Two unequal rooms joined by two doors

The hard box 0 < x < 18, 0 < y < 10 has a thin hard wall at x = 10, open for 0 < y < 2 and 5 < y < 9. Bound the lowest levels of the continuum −∇².

Bounds, including those on the lowest level's shift, are rounded outwards (lower ones down, upper ones up). Gaps, percentages and the shift come from the printed numbers.

Without the wall, the first levels are 53π²/4050 = 0.1292 and 181π²/8100 = 0.2205. With the doors shut, the first is π²/50 = 0.19739. At energy E, the mode sin qy with q = mπ/10 has κ = √(q² − E), and with unit value at the wall and zero at both ends, its slope drops there by D = κ(coth 10κ + coth 8κ).

Weinstein's method lowers the levels by relaxing ψ = 0 on the wall to the single condition ∫gψ dy = 0. Take g = 3 on (2, 2.25), 3 on (2.25, 4.75), 12 on (4.75, 5), 6 on (9, 9.25) and 1 on (9.25, 10), so that G = ∫g sin qy dy = [3 cos(2q) + 9 cos(19q/4) − 12 cos(5q) + 6 cos(9q) − 5 cos(37q/4) − cos(10q)]/q. At E = 0.184:

m | κ | D | G | G²/D ≤
1 | 0.2920684i | −1.5814 | 10.4682 | −69.29
2 | 0.4591 | 0.9189 | 5.470 | 32.57
3 | 0.8392 | 1.678 | −1.860 | 2.07
4 | 1.181 | 2.362 | −6.328 | 16.96
5 | 1.511 | 3.022 | 2.137 | 1.52
6 | 1.8355 | 3.671 | −1.105 | 0.34
7 | 2.157 | 4.314 | −0.680 | 0.11
8 | 2.4764 | 4.953 | −3.223 | 2.10
9 | 2.7947 | 5.589 | 4.374 | 3.43
10 | 3.112 | 6.224 | 1.646 | 0.44

The later terms add at most 7.63, for a total of at most −2.12. A negative total means that the constraint removes the one level below E, so λ₁ ≥ 0.184. From above, let ψ solve −∇²ψ = Eψ in each room. Across the doors it is piecewise linear, with 0 at the ends and 1 at 1, 1 at 1.5, 4 at 5.5, 6 at 7 and 3 at 8.5. Its transform is F = [sin(q) + 2 sin(3q/2) − 2 sin(2q) − 8 sin(5q) + 20/3 sin(11q/2) + 10/3 sin(7q) + 4 sin(17q/2) − 6 sin(9q)]/q². At E = 0.187:

m | κ | D | F | F²D ≤
1 | 0.29716i | −2.041 | 13.016 | −345.7
2 | 0.45583 | 0.9124 | −11.743 | 125.9
3 | 0.8374 | 1.675 | 3.455 | 20.0
4 | 1.180 | 2.360 | 5.989 | 84.7
5 | 1.510 | 3.020 | −2.990 | 27.0
6 | 1.8347 | 3.669 | 1.064 | 4.2
7 | 2.156 | 4.312 | 0.604 | 1.6
8 | 2.476 | 4.952 | 1.641 | 13.4
9 | 2.794 | 5.588 | −1.248 | 8.8
10 | 3.1117 | 6.223 | −0.473 | 1.4

The later terms add at most 34.6, for a total of at most −24.1. This has the sign of ∫|∇ψ|² − Eψ², so λ₁ ≤ 0.187. With several functions of each kind the sums become matrices, whose negative eigenvalues count the levels. The first row below starts afresh, with a constant g on each piece of wall and a single hat function in each door, and later rows subdivide these, most finely near the wall's tips.

functions g, ψ | λ₁ | λ₂ | λ₃ | λ₄ | λ₁'s gap/shift | time
2, 2 | 0.1809 to 0.1893 | 0.2336 to 0.2408 | 0.405 to 0.443 | 0.4889 to 0.4920 | 69% | 0.1 s
9, 8 | 0.1846 to 0.1858 | 0.2365 to 0.2375 | 0.4247 to 0.4291 | 0.4900 to 0.4906 | 9.8% | 0.2 s
18, 17 | 0.18502 to 0.18528 | 0.2367 to 0.2371 | 0.4260 to 0.4271 | 0.4902 to 0.4904 | 2.1% | 0.3 s
37, 34 | 0.185125 to 0.185153 | 0.2368 to 0.2369 | 0.4264 to 0.4266 | 0.4902 to 0.4903 | 0.23% | 0.6 s

The shift of λ₁ from the shut room is 0.01223 to 0.01227, and the table divides by the first. That is 18% of what removing the wall would give, with 60% of it open.